Closed-walk bounds for the Γ-matrix Kitaev model on the stacked breathing kagome lattice, K = (3, 1, 2)

Eight-level systems, each with seven anticommuting Hermitian matrices Γ that square to 1, sit on the infinite stacked breathing kagome lattice (identical layers directly above each other). Its 3D cell has three sites (A1 to A3), and A2(1,−1,0) is A2 shifted by (1,−1,0) cells. Each cell's nine bonds form three symmetry classes:
class 1, K₁ = 3: A1–A2, A1–A3, A2–A3 (in a layer, making triangles)
class 2, K₂ = 1: A1–A2(1,−1,0), A1–A3(0,−1,0), A2–A3(−1,0,0) (in a layer, making triangles)
class 3, K₃ = 2: A1–A1(0,0,1), A2–A2(0,0,1), A3–A3(0,0,1) (between layers, making chains)
A site uses a different Γ for each of its bonds in H = Σ K ΓᵢΓⱼ. Bound the ground-state energy per site, e, without assuming a flux sector.

Bounds are rounded outwards (lower ones down, upper ones up), and any percentage after “over” down. Gaps come from the printed bounds.

Kitaev's mapping turns H into free Majorana fermions with conserved bond signs uᵢⱼ = −uⱼᵢ = ±1. For the best signs, e = −⟨|ε|⟩/2, averaged over the eigenvalues ε of Mᵢⱼ = iKuᵢⱼ. Row sums show |ε| ≤ 12. The moments μₙ = ⟨εⁿ⟩ count closed walks, and odd loops cancel against their reverses. Let w₁, w₂ be the mean product of iu around these loops, from −1 (π flux) to 1:
w₁: A1–A2–A2(0,0,1)–A1(0,0,1), three squares a cell
w₂: A1–A1(0,0,1)–A3(0,−1,1)–A3(0,−1,0), three squares a cell
With ΣK² = 28 at A1,
  μ₂ = 28
  μ₄ = 1372 + 288w₁ + 32w₂
  μ₆ = 78548 + 37152w₁ + 4896w₂ + 7692v
where −1 ≤ v ≤ 1 averages the 25 further loops a cell that 6 steps can trace.

Cauchy–Schwarz gives e ≥ −√μ₂/2 ≥ −2.6458. An even polynomial that touches t = |ε| from above at 4 and 7 uses more:
  116816 + 13605t² − 158t⁴ + t⁶ − 74536t = (t − 4)²(t − 7)²(149 + 22t + t²) ≥ 0.
Averaging gives 74536⟨|ε|⟩ ≤ 359528 − 8352w₁ − 160w₂ + 7692v, which is at most 375732, at w₁ = −1, w₂ = −1 and v = 1. So e ≥ −13419/5324 > −2.5205.

For a trial sector, take u = 1 along each bond as listed, but −1 on A1–A2(1,−1,0), A1–A1(0,0,1), A2–A2(0,0,1), A1(0,0,1)–A2(0,0,1) and A3(0,0,1)–A3(0,0,2), repeated by (1,0,0), (0,1,0) and (0,0,2). Then w₁ = −1 and w₂ = −1, and this sector has μ₄ = 1052 and μ₆ = 44192. Hölder's inequality gives e ≤ −√(μ₂³/μ₄)/2 ≤ −2.2840, and polynomials under |ε| of degree 8 and 32 give −2.4139 and −2.4758. An uncertified band sum is −2.4793.

Any even polynomial above |ε| on [0, 12] bounds e from below once every loop is given its worst flux. A linear program picks one of each degree, and Sturm's theorem checks it. The last two columns describe the uncertified optimum, and like the gap they use the loop relations.
degree | loop types | e ≥ | with loop relations | relative gap to −2.4758 | touches at t | w₁, w₂
2 | 0 | −2.6458 | −2.6458 | 6.9% | 5.3 | –
4 | 2 | −2.6020 | −2.6020 | 5.1% | 5.1, 12.0 | −1, −1
6 | 9 | −2.5185 | −2.5149 | 1.6% | 3.3, 6.6 | −1, −1
8 | 47 | −2.5185 | −2.5104 | 1.4% | 3.2, 6.5, 12.0 | −1, −1
10 | 412 | −2.5185 | −2.4969 | 0.85% | 2.7, 5.9, 7.6 | −0.98, −0.98
The 10935 loop relations at degree 10 are among the linear inequalities that follow when two loops' signs fix that of a third.

The best lower bound is the table's entry for degree 10 with loop relations, from a separate polynomial that isn't printed. So −2.4969 ≤ e ≤ −2.4758. At degree 10 with the loop relations, w₁ ≥ −0.73 would force e ≥ −2.4748, so over 86% of those squares have π flux; and w₂ ≥ 0.2 would force e ≥ −2.4756, so over 40% of those squares have π flux. The 0.0211 between the bounds is too wide for this energy argument to fix the sign of w₂.